Exactly solvable pieces for the spin-1 Heisenberg model on a five-coordinated tetragonal net, J = (1, 1/2, 1)

Spins 1 sit on an infinite five-coordinated tetragonal net. Its 3D cell has four sites (A1 to A4), and A2(1,1,1) is A2 shifted by (1,1,1) cells. Each cell's ten bonds form three symmetry classes:
class 1, J₁ = 1: A1–A2, A1–A3, A2–A4, A3–A4 (making squares)
class 2, J₂ = 1/2: A1–A2(1,1,1), A1–A3(0,0,1), A2–A4(−1,0,0), A3–A4(0,1,0) (making squares)
class 3, J₃ = 1: A1–A4, A2–A3 (making dimers)
H = Σ J Sᵢ·Sⱼ counts each bond once, with ħ = 1. Bound the ground-state energy per site, e.

Decimal bounds are rounded outwards (lower ones down, upper ones up). Gaps and percentages come from the printed numbers.

Let cₖ be the mean of ⟨S·S⟩ over class k. The classes have 1, 1 and 1/2 bonds per site, so e = c₁ + (1/2)c₂ + (1/2)c₃. An operator inequality on a small piece, averaged over its symmetry copies, constrains c₁, c₂ and c₃ in any state. Minimizing e under such constraints gives a lower bound. A piece's sites are numbered as listed, and a sum of spins shares its letter with its quantum number.

Single bonds allow −2 ≤ c₁, c₂, c₃ ≤ 1, so e ≥ −4, with the optimum c = (−2, −2, −2).

Stars.
(a) On the four-arm star {A1, A2, A3, A4, A3(0,0,1)}, K = S₂+S₃+S₄+S₅ and T = S₁+K give S₁·K = (1/2)T(T+1) − (1/2)K(K+1) − 1, with minimum −5 at (K, T) = (4, 3) (next −4 at (3, 2), then −3 at (2, 1)). Its bonds 1–2, 1–3 (class 1), 1–5 (class 2) and 1–4 (class 3) give 2c₁ + c₂ + c₃ ≥ −5, which the last optimum's −8 violates.
By (a), e = (1/2)(2c₁ + c₂ + c₃) ≥ −5/2, now at c = (−1, −1, −2).

Simplices.
(b) On the tetrahedron {A1, A2, A3, A4}, T = S₁+S₂+S₃+S₄ gives S₁·S₂ + S₁·S₃ + S₁·S₄ + S₂·S₃ + S₂·S₄ + S₃·S₄ = (1/2)T(T+1) − 4, with minimum −4 at T = 0 (next −3 at 1, then −1 at 2). Its bonds 1–2, 1–3, 2–4, 3–4 (class 1) and 1–4, 2–3 (class 3) give 4c₁ + 2c₃ ≥ −4, which the last optimum's −8 violates.
The new optimum also rests on a piece of an earlier kind.
(c) On the two-arm star {A1, A3(0,0,1), A2(1,1,1)}, K = S₂+S₃ and T = S₁+K give S₁·K = (1/2)T(T+1) − (1/2)K(K+1) − 1, with minimum −3 at (K, T) = (2, 1) (next −2 at (1, 0), then −1 at (1, 1) and (2, 2)). Its two bonds of class 2 give 2c₂ ≥ −3, which the last optimum's −2 satisfies.
By (c) and (b), e = (1/4)(2c₂) + (1/4)(4c₁ + 2c₃) ≥ −3/4 − 1 = −7/4, now at c = (−1/2, −3/2, −1).

Complete multipartite pieces.
(d) On the square {A1, A2, A3, A4} (opposite corners first), K = S₁+S₂, L = S₃+S₄ and T = K+L give K·L = (1/2)T(T+1) − (1/2)L(L+1) − (1/2)K(K+1), with minimum −6 at (K, L, T) = (2, 2, 0) (next −5 at (2, 2, 1)). Its bonds 1–3, 2–4 (class 1) and 1–4, 2–3 (class 3) give 2c₁ + 2c₃ ≥ −6, which the last optimum's −3 satisfies.
They gain nothing, as c = (−1/2, −3/2, −1) still satisfies all 3 inequalities kept for these pieces. The others are 4c₁ ≥ −6, from equal weights on the square {A1, A4, A2, A3} (opposite corners first); and 4c₂ ≥ −6, from equal weights on the square {A1, A4(0,1,1), A3(0,0,1), A2(1,1,1)} (opposite corners first).

Pieces with weighted inner bonds.
(e) On the 6-site piece {A1, A3(0,0,1), A2(1,1,1), A2, A3, A4}, K = S₄+S₅+S₆, L = S₂+S₃+K and T = S₁+L give S₁·L + S₄·S₅ + S₄·S₆ + S₅·S₆ = (1/2)T(T+1) − (1/2)L(L+1) + (1/2)K(K+1) − 4, with minimum −6 at (K, L, T) = (0, 2, 1) and (1, 3, 2) (next −5). Its bonds 1–4, 1–5, 4–6, 5–6 (class 1), 1–2, 1–3 (class 2) and 1–6, 4–5 (class 3) give 4c₁ + 2c₂ + 2c₃ ≥ −6, which the last optimum's −7 violates.
By (e), e = (1/4)(4c₁ + 2c₂ + 2c₃) ≥ −3/2, now at c = (0, −1, −2).

Trial states give upper bounds.
Put A2 and A3 down and A1 and A4 up in every cell. Then 4 of 4, 4 of 4 and 0 of 2 bonds are antiparallel, so c = (−1, −1, 1) and e ≤ −1.
On each antiparallel bond, with i up and j down, now apply exp(−2iθ SˣᵢSʸⱼ), and write s = sin θ, u = cos θ. These gates commute, and a partner of spin S shortens a site's mean spin by u^(2S). Summing 2S over a site's partners gives m = 8. With g = uᵐ⁻¹, a gated bond's ⟨S·S⟩ is multiplied by gᵢgⱼ + s(gᵢ + gⱼ), and any other's by u^(2S) for each partner that its ends don't share:
  c₁ = −u¹⁴ − 2su⁷
  c₂ = −u¹⁴ − 2su⁷
  c₃ = u⁸
At s = 0.16, c ≈ (−1.126224, −1.126224, 0.901465) and e ≤ −1.2386.
Or isolate the bonds {A1, A2} and {A3, A4}, repeated in every cell. Rotation-averaged ground states make all other bonds vanish. So e ≤ (−2 × 2)/4 = −1.

Each row keeps the pieces above it, except in the last column. Gaps run from the exact fractions above to the −1.2386 of the gated state, relative to its magnitude.
pieces added | inequalities kept for these pieces (the strongest for each left side) | e ≥ | gap | e ≥ from these and single bonds
single bonds | 6 | −4.0000 | 223% | −4.0000
stars | 13 | −2.5000 | 102% | −2.5000
simplices | 1 | −1.7500 | 41% | −2.0000
complete multipartite pieces | 3 | −1.7500 | 41% | −3.0000
pieces with weighted inner bonds | 65 | −1.5000 | 21% | −1.5000
The last column also rests on:
  for simplices, e = (1/2)c₂ + (1/4)(4c₁ + 2c₃) ≥ −1 − 1 = −2
  for complete multipartite pieces, e = (1/4)(2c₁ + 2c₃) + (1/8)(4c₁) + (1/8)(4c₂) ≥ −3/2 − 3/4 − 3/4 = −3
Of the inequalities kept in all rows together, 75 aren't printed above, as no bound in the table needs them.

So −1.5000 ≤ e ≤ −1.2386. With e ≤ −1.2386, single bonds and the lettered inequalities force −1.500 ≤ c₁ ≤ 0.512; −1.500 ≤ c₂ ≤ −0.477.

Varying J₃ alone needs no new inequality. The bound is then a broken line:
J₃ | optimal c | e ≥
0 to 1 | (−3/2, −1, 1) | −2 + (1/2)J₃
1 to 2 | (0, −1, −2) | −1/2 − J₃